Classical Heisenberg spins on the edge-centred cubic lattice, with J₁ and J₂

The infinite edge-centred cubic lattice consists of the integer points (x, y, z) with no odd coordinate (type A) or one (type B), with metric R² = x² + y² + z². Each site has a classical unit vector S in three dimensions, and H = Σ J Sᵢ·Sⱼ, counting each pair once, with couplings labelled by symmetry class.

class | R² | example | pairs per site
1 | 1 | (0,0,0) to (1,0,0), A–B | 3/2
2 | 2 | (1,0,0) to (0,1,0), B–B | 3

Bound the ground-state energy per site, E₀, for (J₁, J₂) = (4, 3), (1, 1), (12, 5) and (5, 4).

Decimal bounds are rounded outwards (lower ones down, upper ones up). Gaps come from the printed bounds.

The Luttinger–Tisza method relaxes |S| = 1 on every site to ⟨|S|²⟩ = 1 on average. The energy is then a quadratic form in Fourier modes, so E₀ ≥ min λ(k), where λ is the lowest eigenvalue of Λ = ½ Σ J e^(ik·r), summed over the separations r from one sublattice to another. Here k·r = ux + vy + wz, and the sublattices are those of (0,0,0), (0,0,1), (0,1,0) and (1,0,0). The nonzero upper entries are
Λ₁₂ = J₁ cos w
Λ₁₃ = J₁ cos v
Λ₁₄ = J₁ cos u
Λ₂₃ = 2J₂ cos v cos w
Λ₂₄ = 2J₂ cos u cos w
Λ₃₄ = 2J₂ cos u cos v

Symmetric points of the zone, with some exact eigenvalues, are:
k₁ = (0°, 0°, 0°): −2J₂ (×2), and two more
k₂ = (90°, 0°, 0°): −2J₂, 0, and two more
k₃ = (90°, 90°, 0°): −J₁, 0 (×2), J₁
k₄ = (90°, 90°, 90°): 0 (×4)

For (4, 3), in terms of each class's mean C = ⟨Sᵢ·Sⱼ⟩, the energy per site is E = 6C₁ + 9C₂ ≥ −15. A squared sum of the spins a, b, c, … of a cluster is never negative, and averaging it over the cluster's symmetry images constrains these means. Brackets give the classes of its pairs. Elaborate squares can do better than simple ones, but are listed only where they match the best bound from λ.
On the tetrahedron a (0,0,0), b (1,0,0), c (0,1,0), d (0,0,1) [ab, ac, ad in class 1; bc, bd, cd in 2], ⟨|a + b + c + d|²⟩ = 4 + 6C₁ + 6C₂, so L₁ = 2 + 3C₁ + 3C₂ ≥ 0.
On the equilateral triangle a (1,0,0), b (0,1,0), c (0,0,1) [all pairs in class 2], ⟨|a + b + c|²⟩ = 3 + 6C₂, so L₂ = 1 + 2C₂ ≥ 0. So E + 11/2 = 2L₁ + (3/2)L₂ ≥ 0.
In floating point, λ = −6, −6, −4, 0 at the symmetric points. The least found is −6, at k₁ and k₂. That is weaker than the bound so far. The eigenvector at (90°, 0°, 0°) would need |S|² = (0, 2, 2, 0) on the sublattices.
Lyons and Kaplan fix ⟨|S|²⟩ on each type of site, so a shift of Λ’s diagonal that sums to zero costs unit spins nothing. Adding −5/2 on A and 5/6 on B lifts the least λ to −31/6, at k₁, k₂ and k₃. A grid of N steps along each reciprocal period misses at most B(2π/N)²/8, where B sums bounds on Λ's second derivatives in those phases. With B = 12, the grid N = 64 (refined only where needed, in interval arithmetic) has the least λ = −31/6, and so proves E₀ ≥ −5.182, in 3 s.
Coplanar spins at azimuth k·r + φ on the site at r (one φ for each sublattice), with k = (180°, 0°, 0°), φ = (0°, 0°, 146.4°, 33.6°), all at polar angle 90° (as whenever none is given), have C = (−0.22195, −0.42611) and E ≤ −5.1666. So −5.182 ≤ E₀ ≤ −5.1666. Relative to the size of the upper bound, the gaps were 190% (bonds), 6.5% (squares) and 0.30% (Lyons–Kaplan, all from the grid and rounding).

For (1, 1), E = (3/2)C₁ + 3C₂ ≥ −9/2.
On the sites of L₁, L₃ = ⟨|a + 2b + 2c + 2d|²⟩ = 13 + 12C₁ + 24C₂ ≥ 0. So E + 13/8 = (1/8)L₃ ≥ 0.
Here λ = −2, −2, −1, 0 at the symmetric points. The least found is −2, at k₁ and k₂. That is weaker than the bound so far. The eigenvector at (15°, 0°, 0°) would need |S|² = (0, 2, 2, 0) on the sublattices.
Adding −9/8 on A and 3/8 on B lifts the least λ to −13/8, at k₁, k₂ and k₃.
Coplanar spins with k = (0°, 0°, 0°), φ = (0°, 180°, 75.5°, −75.5°) have C = (−0.16641, −0.45846) and E ≤ −1.6249. So −13/8 ≤ E₀ ≤ −1.6249. The gaps were 177% (bonds) and 0.0062% (squares, at the level of rounding).

For (12, 5), E = 18C₁ + 15C₂ ≥ −33.
On the sites of L₁, L₄ = ⟨|2a + b + c + d|²⟩ = 7 + 12C₁ + 6C₂ ≥ 0. So E + 23/2 = 4L₁ + (1/2)L₄ ≥ 0.
Here λ = −13.0651, −12.6918, −12, 0 at the symmetric points. The least found is −13.0651, at k₁. That is weaker than the bound so far. The eigenvector at (0°, 0°, 0°) would need |S|² in about the ratio 1 : 0.13 : 0.13 : 0.13 on the sublattices.
Adding 33/10 on A and −11/10 on B lifts the least λ to −111/10, at k₁, k₂ and k₃. With B = 24, the grid N = 64 has the least λ = −111/10, and so proves E₀ ≥ −11.129, in 3 s.
Coplanar spins with k = (0°, 0°, 0°), φ = (0°, 180°, 95.7°, −95.7°) have C = (−0.399546, −0.260544) and E ≤ −11.0999. So −11.129 ≤ E₀ ≤ −11.0999. The gaps were 197% (bonds), 3.6% (squares) and 0.26% (Lyons–Kaplan, all from the grid and rounding).

For (5, 4), E = (15/2)C₁ + 12C₂ ≥ −39/2. Better, E + 55/8 = L₁ + (3/8)L₃ ≥ 0.
Here λ = −8, −8, −5, 0 at the symmetric points. The least found is −8, at k₁ and k₂. That is weaker than the bound so far. The eigenvector at (30°, 0°, 0°) would need |S|² = (0, 2, 2, 0) on the sublattices.
Adding −183/50 on A and 61/50 on B lifts the least λ to −6.7844, at k₁. With B = 63/4, the grid N = 64 has the least λ = −6.7844, and so proves E₀ ≥ −6.804, in 2 s.
Coplanar spins with k = (0°, 0°, 0°), φ = (0°, 180°, −79.2°, 79.2°) have C = (−0.20841, −0.43485) and E ≤ −6.7812. So −6.804 ≤ E₀ ≤ −6.7812. The gaps were 188% (bonds), 1.4% (squares) and 0.34% (Lyons–Kaplan, mostly from the grid).